Two-dimensional H₂⁺ at a bond length of 1 in an elliptical cavity: bounding the mean square distance from the axis from both sides by a moment bootstrap

An electron moves in the xz plane around two fixed nuclei on the z axis: A, of charge 1, at z = −0.5, and B, of charge 1, at z = 0.5. Its distances are a from A and b from B. A hard wall confines it to a + b ≤ 2. E is the ground-state energy. In atomic units, without the constant Coulomb energy between A and B,
  H = −∇²/2 + V, with V = −1/a − 1/b.
Take it as known from a trial state that E ≤ −2.20993. The trial state's other means are not bounds, however. The task is to bound the mean square distance from the axis in the exact state, without a basis set.

Use the elliptic coordinates λ = a + b and μ = a − b, and let p = λ² − μ², so that 1 ≤ λ ≤ 2, −1 ≤ μ ≤ 1 and V = −4λ/p. The lowest state is unique and has no nodes, so it is a function of λ and μ that is even in μ. With Δ = ∇²,
  |∇λ|² = 4(λ² − 1)/p, |∇μ|² = 4(1 − μ²)/p, ∇λ·∇μ = 0, Δλ = 4λ/p, Δμ = −4μ/p.
The quantity to bound is the mean of O = −1/4 + λ²/4 + μ²/4 − λ²μ²/4. In the trial state, which comes from a large variational calculation, this mean is about 0.060 (computed).

Let ψ be the lowest state, ⟨X⟩ the mean of X with weight |ψ|², and g = ∇ ln ψ. For any function f, ⟨f(H − E)⟩ = 0, which after integrating by parts reads
  ⟨f|g|²/2 + f(V − E) − Δf/4⟩ = 0.
For any vector field Y, integrating by parts gives
  ⟨Y·g + div Y/2⟩ = 0,
where div(h∇v) = ∇h·∇v + hΔv. Here Y and ∇f must stay bounded near the charges, have no jumps, and grow at most like a power, so that no boundary term is left. The bootstrap keeps a few of these identities, forgets that they come from a wave function, and allows any probability distribution of the configuration and of g that satisfies them. The bound is the most extreme mean of any allowed distribution. An identity that this distribution already satisfies can't improve it alone. One that it violates may not either, if other distributions tie with it. To prove a bound, add the identities with multipliers, so that f and Y become sums. Completing the square in g gives
  ⟨f(V − E) − Δf/4 + div Y/2 − |Y|²/(2f)⟩ ≤ 0, provided that f ≥ 0.
As f ≥ 0, this stays true with E raised to −2.20993. Call the function in these brackets U. Then if O + U ≥ C everywhere, ⟨O⟩ ≥ C, and if O − U ≤ C everywhere, ⟨O⟩ ≤ C. “Proved” means that this was verified rigorously for all configurations by Bernstein subdivision. Proved bounds are rounded outwards. Limits are for ε → 0⁺, and a vanishing probability can still add to a mean that is large there. The distributions are rounded, so they meet even the kept identities only to within about 3% of their terms.

Each round scans a list of 26 simple identities for single additions, taking each f with its matching Y. It also looks for groups, by adding all the identities up to some degree and, if they gain, dropping the least useful in turn. It sets aside additions that gain too little, are numerically doubtful, or would bring more than 6 new identities or 14 in all. Of the rest it keeps the one with the largest estimate of ln(old gap/new gap)/(n + 1), even if another has a better bound. Here n is the number of identities added, and the gap is to the trial state's mean of O. Any other additions shown are picked afterwards, and only if their bounds are worse and don't nearly tie. The tests on the distributions also come afterwards, and play no part in the choice.

First the lower bound. Start with (1) and (2):
  (1) f = 1: ⟨|g|²⟩/2 − 4⟨λ/p⟩ − E = 0.
  (2) Y = ∇λ: ⟨∇λ·g⟩ + 2⟨λ/p⟩ = 0.
These alone give nothing beyond the range of O itself (computed).

Round 1. Some of the candidate identities:
  (3) f = μ²: ⟨μ²|g|²⟩/2 − 2⟨1/p⟩ + 4⟨μ²/p⟩ − 4⟨λμ²/p⟩ − E⟨μ²⟩ = 0.
  (4) Y = μ²∇λ: ⟨μ²∇λ·g⟩ + 2⟨λμ²/p⟩ = 0.
  (5) Y = μ∇μ: ⟨μ∇μ·g⟩ + 2⟨1/p⟩ − 4⟨μ²/p⟩ = 0.
  (6) Y = λμ∇μ: ⟨λμ∇μ·g⟩ + 2⟨λ/p⟩ − 4⟨λμ²/p⟩ = 0.
  (7) Y = λ∇λ: ⟨λ∇λ·g⟩ + 4⟨λ²/p⟩ − 2⟨1/p⟩ = 0.
Adding identities to those kept so far would give (computed):
  (3) and (4): no gain (meaning under about 1% of what is left to gain)
  (3), (5) and (6): ⟨O⟩ ≥ 0.021
  (7): no gain
  (6): no gain
Keep (3), (5) and (6). Leaving one of them out would give, for example (computed):
  (5) and (6) alone: ⟨O⟩ ≥ 0.013
  (3) and (5) alone: no gain
With f = 0.004 + 0.009μ² and Y = 0.02∇λ + (0.093μ − 0.09λμ)∇μ, ⟨O⟩ ≥ 0.019 is proved.
One more round was tried, but did not end in a better proved bound.

Now the upper bound. Start with (1) and (2).
These alone give nothing beyond the range of O itself (computed).

Round 1. Some of the candidate identities:
  (8) f = λ: ⟨λ|g|²⟩/2 − ⟨λ/p⟩ − 4⟨λ²/p⟩ − E⟨λ⟩ = 0.
  (9) f = λ²: ⟨λ²|g|²⟩/2 + 2⟨1/p⟩ − 4⟨λ²/p⟩ − 4⟨λ³/p⟩ − E⟨λ²⟩ = 0.
Adding identities to those kept so far would give (computed):
  (4), (5), (8) and (9): ⟨O⟩ ≤ 0.34
  (7): no gain
  (7) and (8): no gain
  (3) and (4): ⟨O⟩ ≤ 0.69
Keep (4), (5), (8) and (9). Leaving one of them out would give, for example (computed):
  (5), (8) and (9) alone: ⟨O⟩ ≤ 0.51
  (4), (5) and (8) alone: ⟨O⟩ ≤ 0.70
With f = −0.41 + 0.67λ − 0.22λ² and Y = (0.04 + 0.13μ²)∇λ − 0.054μ∇μ, ⟨O⟩ ≤ 0.35 is proved.
The allowed distribution with the largest ⟨O⟩ is about this one (computed), which no wave function has:
  probability 0.458 at λ = 2, μ = 0 (at the wall, in the midplane), with g = −0.8∇λ
  probability 0.39 at λ = 1, μ = 0.61 (between A and B, 0.20 from B), with g = −2.21∇λ + 0.824∇μ
  probability 0.11 at λ = 1.084, μ = 1 (on the axis, 0.042 from B), with g = −2.94∇λ + 0.935∇μ
  probability 0.042 at λ = 2, μ = 1 (at the wall, on the axis, 0.50 from B), with g = −3.4∇λ + 1.08∇μ

Round 2. Some of the candidate identities, tested on this distribution with E = −2.20993:
  (10) f = λ³: ⟨λ³|g|²⟩/2 + 6⟨λ/p⟩ − 9⟨λ³/p⟩ − 4⟨λ⁴/p⟩ − E⟨λ³⟩ = 0.
    Here the left side is 14.2 + 9.4 − 22.0 − 14.2 + 10.0 ≈ −2.6.
  (11) Y = λ³∇λ: ⟨λ³∇λ·g⟩ + 8⟨λ⁴/p⟩ − 6⟨λ²/p⟩ = 0.
    Here the left side is −15.0 + 28.4 − 11.2 ≈ 2.2.
  (3) as above.
    Here the left side is 3.07 − 2.76 + 3.49 − 3.76 + 0.66 ≈ 0.70.
  (6) as above.
    Here the left side is 0.78 + 3.12 − 3.76 ≈ 0.14.
Adding identities to those kept so far would give (computed):
  (10) and (11): ⟨O⟩ ≤ 0.211
  (11): ⟨O⟩ ≤ 0.330
  (3): ⟨O⟩ ≤ 0.330
  (6): ⟨O⟩ ≤ 0.325
Keep (10) and (11). With f = 0.0295 − 0.21λ + 0.3λ² − 0.1λ³ and Y = (0.006 + 0.06μ² + 0.0007λ³)∇λ − 0.034μ∇μ, ⟨O⟩ ≤ 0.215 is proved.
One more round was tried, but did not end in a better proved bound.

Together, 0.019 ≤ ⟨O⟩ ≤ 0.215.